Eight spin-½ electrons on Haldane's sphere at 2l = 17 with V₀, V₁ and V₂ repulsion, total spin 2

N = 8 spin-½ electrons share the 18 orbitals of one Landau level on a sphere, a finite shell with l = 17/2. That is the value 2l = (5/2) N − 3 of Halperin's singlet ν = 2/5 state. With n_m the number of pairs of angular momentum 2l − m (spin triplets for odd m, singlets otherwise), and Haldane's pseudopotentials V_m as coefficients,
H = n₀ + 0.5 n₁ + 0.25 n₂.
Bound the lowest energy E with total spin S = 2.

Bounds are rounded outwards (lower ones down, upper ones up). Gaps come from the printed numbers.

The 18 numbers n_m ≥ 0 sum to 28, of which S(S + 1)/2 + 3N(N − 2)/8 = 21 are triplets. Spread evenly over the pair states they give 4.01, the mean energy of all 2,267,460 states with S = S_z = 2. The best S = 2 vector in 86,408 occupation states (23 s) gives E ≤ 0.90. Gaps to the upper bound are given as shares of the 3.11 gained below that mean.

Minimizing ⟨H⟩ over mean n_m, under conditions that every state obeys, bounds E from below. The rank-k density multipole has the square G_k = 8 + 2 Σ R_k(m) n_m ≥ 0, where the 6j symbol in R_k(m) = 18(−1)^m{17/2 17/2 17−m; 17/2 17/2 k} makes it a polynomial in x = (17 − m)(18 − m)/161.5 − 1: R₁ = x, R₂ = (969 x² + 6 x − 323)/640. The spin density gives G′_k = 24 + 2 (Σ_triplet − 3 Σ_singlet) R_k n_m ≥ 0.
The G_k with k ≤ 10 leave the bound at the trivial 0. So does the full linear program (0.4 s), which leaves a gap of 29%.

For cubic O, O†O + OO† has no three-body part, so it constrains the n_m too. Its positivity for O = a†a†a† (T1: 46 blocks up to 6×6, 0.1 s) leaves the bound as it is. Adding O = a†a†a (T2: 51 blocks up to 18×18, 0.4 s) gives 0.39 (gap 16%). In all, 0.39 ≤ E ≤ 0.90, with the lower bound from the run with T2, whose own certificate isn't printed.

The mean n_m for m ≤ 9 at each optimum, and the structure factor from all the unrounded n_m (uncertified):
m | x | spread evenly | linear program | + T1, T2 | best trial
0 | 0.89 | 1.43 | 0 | 0.00 | 0.0001
1 | 0.68 | 4.53 | 0 | 0.36 | 1.45
2 | 0.49 | 1.27 | 0 | 0.85 | 0.66
3 | 0.30 | 3.98 | 14.20 | 10.52 | 8.26
4 | 0.13 | 1.11 | 1.31 | 1.36 | 1.59
5 | −0.03 | 3.43 | 0 | 2.86 | 3.35
6 | −0.18 | 0.94 | 0 | 0.44 | 0.95
7 | −0.32 | 2.88 | 0 | 0.58 | 1.75
8 | −0.44 | 0.78 | 0 | 0.99 | 0.79
9 | −0.55 | 2.33 | 4.72 | 2.48 | 2.26
G_k/8 for k = 1, …, 12, linear program: 0, 0.19, 0, 0.41, 2.68, 2.23, 0, 0.14, 0, 0, 0.40, 1.60.
+ T1, T2: 0.001, 0.07, 0.22, 0.66, 2.43, 1.30, 0.66, 0.48, 0.27, 0.39, 0.52, 0.75.
Best trial: 0.01, 0.15, 0.34, 0.90, 1.80, 1.06, 0.74, 0.54, 0.45, 0.52, 0.65, 0.78.

The same conditions, spin by spin:
S | E ≥ | E ≤
0 | 0.43 | 0.90
1 | 0.41 | 0.90
2 | 0.39 | 0.90
3 | 0.36 | 0.89
4 | 0.36 | 0.88
No spin is excluded for the ground state. A Zeeman term −B S_z forces S = 4 when B > 0.52.